Temple's bound with a proved gap for a 13-site piece of the square lattice in the Hubbard model

The sites, with one orbital each, lie on a square grid:

     1   2   3
 4   5   6   7   8
 9  10  11
    12  13

The 17 nearest-neighbour bonds are 1–2–3, 4–5–6–7–8, 9–10–11, 12–13, 1–5, 2–6, 3–7, 4–9, 5–10, 6–11, 10–12 and 11–13. The Hamiltonian is H = −Σ tᵢⱼhᵢⱼ + U Σ nᵢ↑nᵢ↓, where hᵢⱼ = Σσ (c†ᵢσ cⱼσ + h.c.) hops along a bond. The hopping tᵢⱼ is −0.3 on the diagonals 1–4, 1–6, 2–5, 2–7, 3–6, 3–8, 4–10, 5–9, 5–11, 6–10, 7–11, 9–12, 10–13 and 11–12, and 1 on the other bonds, with U = 1.5.

With five electrons and total spin 1/2, this finite lattice model has 13,013 multiplets, with energies E₀ ≤ E₁ ≤ …. We bound E₀ from both sides, using only products of the Hamiltonian with vectors.

Bounds are rounded outwards: lower ones (including Temple's ρ) down, and upper ones (the mean energies) up. Differences and percentages come from the printed numbers.

Temple's inequality says that a state with mean energy m and variance σ² gives E₀ ≥ m − σ²/(ρ − m), provided that m < ρ ≤ E₁. It follows from ⟨(H − E₀)(H − ρ)⟩ ≥ 0. A Ritz value for E₁ is an upper bound, so it can't serve as ρ. But the repulsion is positive, so no level Eⱼ falls as U grows, and at U = 0 all are known. The one-electron levels are −2.2910, −1.8107, −1.4515, −1.2461, −0.8906, −0.8272, −0.4055, −0.0354, 0.3511, 0.9251, 1.6714, 2.3515 and 3.6590. Listing their occupations from the lowest up, the free doublets begin:

level | occupations | energy
E₀ | 221 | −9.6549
E₁ | 2201 | −9.4495
E₂ | 212 | −9.2957
E₃ | 22001 | −9.0940
E₄–E₅ | 2111 | −9.0903
E₆ | 220001 | −9.0306
E₇ | 2102 | −8.8849
E₈ | 122 | −8.8154

The free E₁ gives ρ = −9.450, but at U = 1.5 the best trial state has m = −9.064629, which is above it. So start from E₈ ≥ −8.816 and raise U in steps, with the start and the steps planned from the numerical low spectrum up to the final U. Eⱼ ≥ x means that at most j levels lie below x, so finding i of them in a window under x leaves at most j − i below the window, there and at all larger U. Residuals verify each value to 10⁻⁴ (0.7 s in all, without the planning).

U | known | eigenvalues found below that | conclusion
0.1 | E₈ ≥ −8.816 | −8.8247 | E₇ ≥ −8.825
0.35 | E₇ ≥ −8.825 | −8.8516, −8.9008, −8.9135, −8.9550 | E₃ ≥ −8.956
0.65 | E₃ ≥ −8.956 | −8.9733 | E₂ ≥ −8.974
1 | E₂ ≥ −8.974 | −8.9901 | E₁ ≥ −8.991

So ρ = −8.991 is valid at U = 1.5, whereas such a chain from E₆ or E₇ is estimated to end near −9.07 or −9.03. The trial states are Lanczos vectors grown from the free ground doublet, which has Σ⟨nᵢ↑nᵢ↓⟩ = 0.0067 + 2×0.0494 + 0.0240 + 0.0139 + 0.0742 + 0.0828 + 0.0488 + 0.0012 + 0.0188 + 0.1147 + 0.0198 + 0.0205 = 0.5242, and so m ≈ −9.6549 + 1.5×0.5242. The tridiagonal matrix begins with −8.87, −2.93, −1.78, 0.85, 3.08 on its diagonal and 0.91, 3.15, 3.59, 5.50 beside it. Lehmann's bound is Temple's for the vector of the same Krylov space that makes it highest. Widths are shares of the 0.197 that m gains in all.

Lanczos steps | m ≥ E₀ | σ² | ρ − m | Temple | width | Lehmann | width
0 | −8.868 | 0.824 | −0.123 | no bound | – | no bound | –
1 | −9.004 | 0.217 | 0.013 | −25.7 | 8475% | −24.6 | 7917%
2 | −9.042 | 0.0855 | 0.051 | −10.72 | 852% | −10.26 | 618%
3 | −9.053 | 0.0437 | 0.062 | −9.76 | 359% | −9.47 | 212%
4 | −9.0585 | 0.0195 | 0.0675 | −9.35 | 148% | −9.23 | 87%
6 | −9.062 | 0.00489 | 0.071 | −9.131 | 35% | −9.098 | 18%
8 | −9.0639 | 0.00174 | 0.0729 | −9.088 | 12% | −9.0739 | 5.1%
10 | −9.0643 | 0.000705 | 0.0733 | −9.0740 | 4.9% | −9.0680 | 1.9%
12 | −9.06448 | 0.000312 | 0.07348 | −9.0688 | 2.2% | −9.0660 | 0.77%
15 | −9.06458 | 0.000085 | 0.07358 | −9.0658 | 0.62% | −9.06498 | 0.20%
20 | −9.064621 | 0.000023 | 0.073621 | −9.06494 | 0.16% | −9.064691 | 0.036%
25 | −9.064629 | 0.00000275 | 0.073629 | −9.064667 | 0.019% | −9.064642 | 0.0066%

Taking E₀ ≈ −9.064629, after four steps the upper bound is off by 0.0061 and Temple's by 0.29. The inequality allows the admixed states to sit at ρ, 0.0736 above E₀, while their typical excitation energy σ²/(m − E₀) is 0.0195/0.0061 ≈ 3.2. The numerical E₁ ≈ −8.821 in place of ρ would narrow Temple's last bracket by a factor of 3.31. Temple's last bound is −9.064667, and Lehmann's best gives −9.064642 ≤ E₀ ≤ −9.064629. This doublet is nondegenerate, with the next at least 0.073629 higher.